Order of two Bloch levels at k = (1, 0) in a centred rectangular lattice with plane group cm

A particle in the infinite continuum has H = −∇² + V, with

V = −1.5 C₁ + 0.5 C₂ − 0.4 C₃
C₁ = cos x cos y
C₂ = cos 2x
C₃ = sin 2y

The coordinates are the phases bᵢ·r of the conventional cell's reciprocal basis, so ∇² = ∂x² + 1.5∂y², with energies in units of ħ²b₁²/2m. Reciprocal vectors G = (h, j) have integer entries with h + j even, and |G|² = h² + 1.5j².

At Bloch vector k = (1, 0), sector A is even under (x, y) → (−x, y). Sector B is odd under (−x, y). Bound their lowest levels, E_A and E_B, and Δ = E_B − E_A.

Bounds are rounded outwards (lower ones down, upper ones up). Percentages, and bounds on Δ for this V, come from the printed numbers.

Term by term V ≥ −(1.5×1 + 0.5×1 + 0.4×1) = −2.4, and subdividing the cell proves V ≥ v = −1.28.

Sector A has symmetrized waves of kinetic energy 1, 1.5, 1.5, …, of which eight are needed.

function | kinetic energy t | mean square
f₁ = cos x | 1 | 1/2
f₂ = cos y | 1.5 | 1/2
f₃ = sin y | 1.5 | 1/2
f₄ = cos 2x cos y | 5.5 | 1/4
f₅ = cos x cos 2y | 7 | 1/4
f₆ = cos x sin 2y | 7 | 1/4
f₇ = cos 3x | 9 | 1/2
f₈ = sin 3y | 13.5 | 1/2

C₁f₁ = (1/2) f₂ + (1/2) f₄
C₂f₁ = (1/2) f₁ + (1/2) f₇
C₃f₁ = f₆
Vf₁ = 0.25 f₁ − 0.75 f₂ − 0.75 f₄ − 0.4 f₆ + 0.25 f₇
C₁f₂ = (1/2) f₁ + (1/2) f₅
C₂f₂ = f₄
C₃f₂ = (1/2) f₃ + (1/2) f₈
Vf₂ = −0.75 f₁ − 0.2 f₃ + 0.5 f₄ − 0.75 f₅ − 0.2 f₈

So f₁ has energy θ = 1 + 0.25 = 1.25, and squared couplings (after normalization) w₂ = 0.75² = 0.5625, w₄ = 0.75²/2 = 0.28125, w₆ = 0.4²/2 = 0.08 and w₇ = 0.25² = 0.0625. Orthogonal to f₁ and f₂, H ≥ t + v ≥ 1.5 − 1.28 = 0.22. So E = 0.16 is a lower bound if the Schur complement of H − E on f₁ and f₂ is nonnegative. Each other function lowers that by at most the product of its couplings over t + v − E, which leaves 1/2 × [[a, b], [b, c]], with
a = 1.09 − 0.28125/4.06 − 0.08/5.56 − 0.0625/7.56 ≥ 0.998
c = 1.34 − 0.04/0.06 − 0.125/4.06 − 0.28125/5.56 − 0.04/12.06 ≥ 0.588
|b| = |−0.75 + 0.1875/4.06| ≤ 0.704
As a > 0 and ac ≥ b², E_A ≥ 0.16. From above, f₁ + u f₂ has energy (1.25 − 1.5 u + 1.5 u²)/(1 + u²), and u = 0.85 gives E_A ≤ 0.62.

Sector B starts at t = 1, 5.5, 5.5, …, of which nine are needed.

function | t | mean square
g₁ = sin x | 1 | 1/2
g₂ = sin 2x sin y | 5.5 | 1/4
g₃ = sin 2x cos y | 5.5 | 1/4
g₄ = sin x sin 2y | 7 | 1/4
g₅ = sin x cos 2y | 7 | 1/4
g₆ = sin 3x | 9 | 1/2
g₇ = sin 3x cos 2y | 15 | 1/4
g₈ = sin 4x cos y | 17.5 | 1/4
g₉ = sin 2x sin 3y | 17.5 | 1/4

C₁g₁ = (1/2) g₃
C₂g₁ = −(1/2) g₁ + (1/2) g₆
C₃g₁ = g₄
Vg₁ = −0.25 g₁ − 0.75 g₃ − 0.4 g₄ + 0.25 g₆
C₁g₃ = (1/4) g₁ + (1/4) g₅ + (1/4) g₆ + (1/4) g₇
C₂g₃ = (1/2) g₈
C₃g₃ = (1/2) g₂ + (1/2) g₉
Vg₃ = −0.375 g₁ − 0.2 g₂ − 0.375 g₅ − 0.375 g₆ − 0.375 g₇ + 0.25 g₈ − 0.2 g₉

Here θ = 1 − 0.25 = 0.75, and w₃ = 0.75²/2 = 0.28125, w₄ = 0.4²/2 = 0.08 and w₆ = 0.25² = 0.0625. Keeping g₁ and g₃, with E = 0.669 below 5.5 − 1.28:
a = 0.081 − 0.08/5.051 − 0.0625/7.051 ≥ 0.0562
c = 2.4155 − 0.02/3.551 − 0.0703125/5.051 − 0.140625/7.051 − 0.0703125/13.051 − 0.05125/15.551 ≥ 2.3673
|b| = |−0.375 + 0.09375/7.051| ≤ 0.3618
As a > 0 and ac ≥ b², E_B ≥ 0.669. From above, g₁ + u g₃ has energy (0.75 − 0.75 u + 2.75 u²)/(1 + 0.5 u²), and u = 0.16 gives E_B ≤ 0.692.

So far 0.049 ≤ Δ ≤ 0.532, which already puts A lower. Now let P project on a sector's n functions of least kinetic energy, listed above or not. Ritz's upper bound ignores the rest. Schur's lower bound keeps the couplings to them, but lowers V to −1.28 among them. Aronszajn's lowers W = V + 1.28 ≥ 0 to WP(PWP)⁻¹PW, and also bounds the second level, which Temple's inequality needs.

sector | n | Ritz (upper) | Schur | Aronszajn | Temple | (upper − best lower)/splitting | time
A | 1 | 1.25 | −0.20 | 0.09 | no bound | 965% | 17 ms
A | 3 | 0.596 | 0.541 | 0.546 | 0.239 | 42% | 5 ms
A | 7 | 0.5583 | 0.5522 | 0.5524 | 0.4972 | 4.9% | 6 ms
A | 16 | 0.553026 | 0.553008 | 0.553008 | 0.552560 | 0.015% | 10 ms
A | 36 | 0.55300931 | 0.55300929 | 0.55300929 | 0.55300925 | 1.7×10⁻⁵% | 12 ms
B | 1 | 0.750 | 0.646 | 0.655 | 0.627 | 79% | 10 ms
B | 3 | 0.692 | 0.669 | 0.670 | 0.664 | 18% | 3 ms
B | 8 | 0.67342 | 0.67321 | 0.67321 | 0.67272 | 0.17% | 3 ms
B | 19 | 0.67322913 | 0.67322904 | 0.67322904 | 0.67322851 | 7.5×10⁻⁵% | 4 ms

Hence 0.12021973 ≤ Δ ≤ 0.12021984, and A is lower. Among all the levels at this k (uncertified), E_A is band 1 and E_B is band 2.

First-order perturbation theory gives Δ = −0.5, with the wrong sign. Second order gives 1.25 − 0.5625/0.5 − 0.28125/4.5 − 0.08/6 − 0.0625/8 ≈ 0.0414 for A, which is provably too low, by about 426% of |Δ|. For B it gives 0.75 − 0.28125/4.5 − 0.08/6 − 0.0625/8 ≈ 0.6664, which is provably too low, by about 5.7% of |Δ|.

With λV in place of V, the two unrounded second-order sums predict Δ ≈ −0.5 λ + 1.125 λ².

λ | predicted | certified Δ
−1 | 1.63 | [0.996, 0.997]
0.25 | −0.0547 | [−0.0566, −0.0565]
0.5 | 0.0313 | [−0.0219, −0.0218]
1 | 0.625 | [0.120, 0.121]
2 | 3.50 | [0.423, 0.424]
4 | 16.0 | [0.903, 0.904]

By continuity the two levels cross between λ = 0.5 and 1.